A Landau-level droplet of seven spin-polarized fermions at L = 58 with Gaussian repulsion: bounds from smaller clusters

Seven spin-polarized fermions in the plane are restricted to one Landau level, with orbitals of angular momentum 0, 1, 2, … and total angular momentum L = 58, which leaves 4,526 states. A pair of relative angular momentum m (odd) has the energy V_m = (1/2)^m, as for a Gaussian potential in the lowest level. Bound the least interaction energy E.

Bounds are rounded outwards (lower ones down, upper ones up), the certificate's constant down, and the first term of each S(x) up. Gaps come from the printed numbers.

The energy is Σ V_m n_m, where n_m ≥ 0 is the mean number of pairs with that m, so conditions on the n_m bound it from below. The m of the 21 pairs sum to 7/2 times the part of L that isn't in the centre of mass, so Σ m n_m ≤ 7·58/2 = 203, a mean m ≤ 29/3. The optimum, on the convex hull of V_m, is n₉ = 14 and n₁₁ = 7, with V₉ = 1/512 and V₁₁ = 1/2048, so E ≥ 14·(1/512) + 7·(1/2048) → 0.03.

The guiding-centre structure factor at wave number √x is a mean square. Averaged over directions, that says S(x) = 3.5 exp(x/2) + Σ n_m L_m(x) ≥ 0, with Laguerre's L_m. With the first term rounded up, that optimum has S(0.4) ≈ 4.28 + 14·(−0.492) + 7·(−0.445) ≈ −5.7. Imposing it at 19 points up to x = 5 gives 0.44, at n₃ ≈ 0.371, n₅ ≈ 12.87, n₁₇ ≈ 4.91 and n₁₉ ≈ 2.85 (rounded afterwards). The rounded certificate is V_m ≥ 0.1859 − 0.009915 m + 0.2587 L_m(0.4) + 0.05819 L_m(1) for m = 1, 3, …, 57, so E ≥ 21·0.1859 − 0.009915·203 − 0.2587·4.28 − 0.05819·5.78 ≥ 0.44.

Clusters give another bound. Let e_k(M) be the least energy of k particles with angular momentum M. Any k of the seven have the same energy per pair as the whole, and a mean internal M ≤ 58(k − 1)/6, so the lower convex hull of e_k over all M ≤ 58 bounds that energy. Only M near the mean are listed, but the hull also takes in the others, bounded by diagonalization or by the hull for k − 1.
k = 3, mean M ≤ 58/3: for M = 15 to 24, e₃ ≥ 0.0354, 0.0354, 0.0354, 0.0145, 0.0145, 0.0145, 0.0058, 0.0058, 0.0058, 0.0023. The hull rests on M = 18 and 21, so E ≥ (21/3)·[(5/9)·0.0145 + (4/9)·0.0058] ≥ 0.07.
k = 4, mean M ≤ 29: for M = 24 to 34, e₄ ≥ 0.1768, 0.1768, 0.0975, 0.0975, 0.0971, 0.0971, 0.0526, 0.0526, 0.0519, 0.0519, 0.0291. The hull rests on M = 26 and 30, so E ≥ (21/6)·[(1/4)·0.0975 + (3/4)·0.0526] ≥ 0.22.

From above, the best single configuration, in the orbitals 0, 7, 8, 9, 10, 11, 13, has n₁, n₃, …, n₁₅ ≈ 1.88, 3.28, 3.80, 2.37, 1.41, 1.20, 1.25, 1.57 and, from all its unrounded n_m, E ≤ 1.50. Diagonalization gives 0.47, 4.28, 4.34, 2.27, 1.31, 1.25, 1.49, 1.55 and E ≤ 0.93, with one unit of L in the centre of mass.
bound | largest matrix | E ≥ | gap/0.93 | time
pairs | 1 | 0.03 | 97% | –
pairs and S(x) | 1 | 0.44 | 53% | 40 ms
k = 3 | 48 | 0.07 | 92% | 20 ms
k = 4 | 378 | 0.22 | 76% | 0.1 s

For L = 55 to 60, the best of these methods, rerun at each L, put E in [0.55, 1.18], [0.51, 1.01], [0.48, 0.93], [0.44, 0.93], [0.41, 0.93], [0.39, 0.93].